Two-electron density-matrix bounds for the triplet Tl⁻ ion, (4e, 10o)

H is the Coulomb Hamiltonian of 4 electrons in the 10 natural orbitals of a ³B₃g CASSCF/def2-SVP (core potential on Tl) solution, with 9 inner orbitals (3 ag, 1 b₁g, 1 b₂g, 1 b₃g, 1 b₁u, 1 b₂u, 1 b₃u) kept full. This finite model is defined by its integrals in double precision, and its lower bounds say nothing about the continuum.

Orbitals (D2h labels; outer means beyond the valence shells):
1 (ag): 6s
2 (b₁u), 3 (b₂u), 4 (b₃u): 6p
5 (ag): outer s
6 (ag), 7 (b₃g), 8 (b₁g), 9 (b₂g), 10 (ag): outer d

The determinant Φ with occupations |2110000000⟩ and unpaired spins up lies at −171.4981 hartree. E is H's lowest triplet eigenvalue, in millihartree (mEh) from there, and −E will be called the correlation energy. How closely does each positivity condition bound E, and what does it forbid?

Energy bounds are rounded outwards (lower ones down, upper ones up). The gaps and percentages that follow come from the printed numbers, and are rounded down where marked ≥.

⟨H⟩ is linear in the one- and two-electron density matrices (the moments), so its minimum under conditions that every state obeys is a lower bound, here certified in interval arithmetic. The minimizing moments are called the optimum. With annihilators a, occupations n = a†a and their total N, ⟨B†B⟩ ≥ 0 for any linear combination B of monomials aa (D), a†a† (Q) or a†a (G). For aaa (T1) or a†aa (T2), the three-electron terms cancel in ⟨B†B + BB†⟩ ≥ 0. With S_z = S = 1, the sum rules are ⟨X(N↑ − 3)⟩ = ⟨X(N↓ − 1)⟩ = ⟨XS₊⟩ = 0 for X = 1 or a†a. They fix 3 ↑↑, 3 ↑↓ and 0 ↓↓ electron pairs, and 21, 63 and 36 hole pairs. The 1,080 distinct moments fill blocks of these sizes.
operators | Ag | B₁g | B₂g | B₃g | Au | B₁u | B₂u | B₃u
D, Q, ΔS_z = 0 | 22 | 12 | 12 | 12 | 6 | 12 | 12 | 12
D, Q, ΔS_z = ±1 | 6 | 6 | 6 | 6 | 3 | 6 | 6 | 6
G, ΔS_z = 0 | 44 | 24 | 24 | 24 | 12 | 24 | 24 | 24
G, ΔS_z = ±1 | 22 | 12 | 12 | 12 | 6 | 12 | 12 | 12
T1, ΔS_z = ±1/2 | 60 | 57 | 57 | 57 | 48 | 57 | 57 | 57
T1, ΔS_z = ±3/2 | 8 | 16 | 16 | 16 | 16 | 16 | 16 | 16
T2, ΔS_z = ±1/2 | 220 | 181 | 181 | 181 | 144 | 181 | 181 | 181
T2, ΔS_z = ±3/2 | 60 | 57 | 57 | 57 | 48 | 57 | 57 | 57

H couples Φ by V = 80 mEh to a function with occupations |0112000000⟩ that lies Δ = 642 above it, so those two alone reach about Δ/2 − √(V² + Δ²/4) = −9.8. Full CI (126 ³B₃g functions) gives a state Ψ with the leading weights |2110000000⟩ 0.962, |0112000000⟩ 0.013, |1110100000⟩ 0.0052, |1101000100⟩ 0.0040, |1011000010⟩ 0.0040, |1110010000⟩ 0.0039 and occupations 1.948, 0.994, 0.994, 0.035, 0.007, 0.006, 0.006, 0.005, 0.005, 0.001. Ψ proves E ≤ −30.8054 and is numerically exact, so a lower bound's gap to that is its own slack. Among cheaper upper bounds, CISD (38 functions) gives −30.30 and CISDT (94 functions) gives −30.720, with excitations counted by orbital occupations.

In the ladder, Pauli caps each spin orbital at one electron. An eigenvalue is the least value of a condition's mean square over B with coefficients of norm 1, and the last column has those below −10⁻⁵ of the next two conditions, at each optimum.
conditions | E ≥ | gap | gap over −E | seconds | eigenvalues
D | −221.2 | 190.3946 | 618% | 0.5 | Q −0.54, G −0.97
D+Pauli | −119.5 | 88.6946 | 288% | 0.6 | Q −0.27, G −0.36
DQ | −72.6 | 41.7946 | 136% | 1.1 | G −0.17, T1 −0.085
DG | −31.441 | 0.6356 | 2.1% | 1.3 | Q −0.0010, T1 −0.0012
DQG | −31.423 | 0.6176 | 2.0% | 1.3 | T1 −0.00092, T2 −0.0023
DQG+T1 | −31.381 | 0.5756 | 1.9% | 2.9 | T2 −0.00068
DQG+T2 | −30.8099 | 0.0045 | 0.015% | 19 | –
DQG+T1+T2 | −30.8099 | 0.0045 | 0.015% | 18 | –

The D+Pauli optimum violates Q, for example on orbitals 1 [6s] and 2 [6p]. Take B₁ = a†₂↑a†₂↓ and B₂ = a†₁↑a†₁↓.
rounded mean of | Ψ | D+Pauli
B₁†B₁ = (1−n₂↑)(1−n₂↓) = 1 − n₂↑ − n₂↓ + n₂↑n₂↓ | 0.008 | 0.173
B₂†B₂ = (1−n₁↑)(1−n₁↓) = 1 − n₁↑ − n₁↓ + n₁↑n₁↓ | 0.016 | 0.128
B₁†B₂ = a₂↓a₂↑a†₁↑a†₁↓ = a†₁↑a†₁↓a₂↓a₂↑ | 0.000 | −0.318
In the last column the cross term's size exceeds the Cauchy–Schwarz limit √(0.173×0.128) = 0.149. For B = B₁ + B₂, ⟨B†B⟩ = 0.173 + 0.128 − 2×0.318 = −0.335, against 0.024 in Ψ. In all, Q closes 53% of the D+Pauli gap. Imposing this 2×2 block alone gives E ≥ −117.2, or 4.9% of the gain from Q. All of Q on these 2 orbitals gives E ≥ −114.4, or 11% of that gain.

The DQ optimum violates G, for example on orbital 1 [6s]. For B = a†₁↑a₁↓, B†B = (1−n₁↑)n₁↓ = n₁↓ − n₁↑n₁↓ has the mean 0.002 in Ψ, but −0.022 in that optimum. In all, G closes 99% of the DQ gap. Imposing this inequality alone gives E ≥ −69.3, or 8.0% of the gain from G.

The DG optimum violates Q, for example on orbitals 2, 3 [6p] and 6, 7 [outer d]. Take B₁ = a†₆↑a†₇↑ and B₂ = a†₂↑a†₃↑.
rounded mean of | Ψ | DG
B₁†B₁ = (1−n₆↑)(1−n₇↑) = 1 − n₆↑ − n₇↑ + n₆↑n₇↑ | 0.9902 | 0.9903
B₂†B₂ = (1−n₂↑)(1−n₃↑) = 1 − n₂↑ − n₃↑ + n₂↑n₃↑ | 0.0019 | 0.0011
B₁†B₂ = a₇↑a₆↑a†₂↑a†₃↑ = a†₂↑a†₃↑a₇↑a₆↑ | −0.0381 | −0.0414
In the last column the cross term's size exceeds the Cauchy–Schwarz limit √(0.9903×0.0011) = 0.0330. For B = B₁ + 18B₂, ⟨B†B⟩ = 0.9903 + 324×0.0011 − 36×0.0414 = −0.1437, against 0.2342 in Ψ. In all, Q closes 2.8% of the DG gap. Imposing this 2×2 block alone gives E ≥ −31.434, or 39% of the gain from Q. All of Q on these 4 orbitals gives E ≥ −31.434, or 39% of that gain.

The DQG optimum violates T1, for example on orbitals 2, 3 [6p] and 7 [outer d]. For B = a₇↑a₃↑a₂↑ (braces are anticommutators), {B†, B} = n₂↑n₃↑n₇↑ + (1−n₂↑)(1−n₃↑)(1−n₇↑) = 1 − n₂↑ − n₃↑ − n₇↑ + n₂↑n₃↑ + n₂↑n₇↑ + n₃↑n₇↑ has the mean 0.0006 in Ψ, but −0.0002 in that optimum. In all, T1 closes 6.8% of the DQG gap. Imposing this inequality alone gains next to nothing. All of T1 on these 3 orbitals gains next to nothing.

The DQG optimum violates T2, for example on orbitals 1 [6s], 2 [6p], 5 [outer s] and 6 [outer d]. Take B₁ = a†₂↓a₆↑a₁↑ and B₂ = a†₂↓a₅↑a₁↑.
rounded mean of | Ψ | DQG
{B₁†, B₁} = n₁↑(1−n₂↓)n₆↑ + (1−n₁↑)n₂↓(1−n₆↑) = n₂↓ − n₁↑n₂↓ + n₁↑n₆↑ − n₂↓n₆↑ | 0.0034 | 0.0026
{B₂†, B₂} = n₁↑(1−n₂↓)n₅↑ + (1−n₁↑)n₂↓(1−n₅↑) | 0.0013 | 0.0001
{B₁†, B₂} = [n₁↑(1−n₂↓) − (1−n₁↑)n₂↓]a†₆↑a₅↑ = (n₁↑ − n₂↓)a†₆↑a₅↑ | −0.0016 | −0.0016
In the last column the cross term's size exceeds the Cauchy–Schwarz limit √(0.0026×0.0001) = 0.0005. For B = B₁ + 2B₂, ⟨B†B + BB†⟩ = 0.0026 + 4×0.0001 − 4×0.0016 = −0.0034, against 0.0022 in Ψ. In all, T2 closes 99.3% of the DQG gap. Imposing this 2×2 block alone gives E ≥ −31.418, or 0.8% of the gain from T2. All of T2 on these 4 orbitals gives E ≥ −31.413, or 1.6% of that gain.

The DQG+T1 optimum violates T2, for example on orbitals 1 [6s], 2, 4 [6p] and 9 [outer d]. Take B₁ = a†₉↓a₉↑a₁↑ and B₂ = a†₄↓a₉↑a₂↑.
rounded mean of | Ψ | DQG+T1
{B₁†, B₁} = n₁↑n₉↑(1−n₉↓) + (1−n₁↑)(1−n₉↑)n₉↓ = n₉↓ + n₁↑n₉↑ − n₁↑n₉↓ − n₉↑n₉↓ | 0.00293 | 0.00286
{B₂†, B₂} = n₂↑(1−n₄↓)n₉↑ + (1−n₂↑)n₄↓(1−n₉↑) | 0.00022 | 0.00007
{B₁†, B₂} = −[n₉↑ + (1−n₉↑)]a†₁↑a†₄↓a₉↓a₂↑ = −a†₁↑a†₄↓a₉↓a₂↑ | −0.00070 | −0.00081
In the last column the cross term's size exceeds the Cauchy–Schwarz limit √(0.00286×0.00007) = 0.00045. For B = B₁ + 3B₂, ⟨B†B + BB†⟩ = 0.00286 + 9×0.00007 − 6×0.00081 = −0.00137, against 0.00071 in Ψ. In all, T2 closes 99.2% of the DQG+T1 gap. Imposing this 2×2 block alone gives E ≥ −31.373, or 1.4% of the gain from T2. All of T2 on these 4 orbitals gives E ≥ −31.367, or 2.5% of that gain.

The optima's moments, here and above, are uncertified. In this selection, n with no arrow counts both spins, and S is an orbital's spin.
rounded mean of | Ψ | DQG+T1+T2 | DQG+T1 | DQG | DQ
n₁ | 1.948 | 1.948 | 1.946 | 1.946 | 1.910
n₂, n₃ | 0.994 | 0.994 | 0.993 | 0.994 | 0.950
n₄ | 0.035 | 0.035 | 0.036 | 0.036 | 0.090
n₅ | 0.007 | 0.007 | 0.007 | 0.007 | 0.010
n₆, n₇ | 0.006 | 0.006 | 0.006 | 0.006 | 0.021
n₈, n₉ | 0.005 | 0.005 | 0.005 | 0.005 | 0.021
n₁₀ | 0.001 | 0.001 | 0.001 | 0.001 | 0.006
a†₄↑a†₄↓a₁↓a₁↑ | −0.113 | −0.113 | −0.114 | −0.114 | −0.195
a†₅↑a†₅↓a₁↓a₁↑ | −0.025 | −0.025 | −0.025 | −0.025 | −0.033
a†₁₀↑a†₁₀↓a₁↓a₁↑ | −0.021 | −0.021 | −0.022 | −0.022 | −0.041
S₂·S₃ | 0.243 | 0.243 | 0.242 | 0.242 | 0.217

So −30.8099 ≤ E ≤ −30.8054. CISD provably holds at least 30.30/31.423 ≥ 96.4% of the correlation energy by DQG, and 30.30/30.8099 ≥ 98.3% by DQG+T1+T2.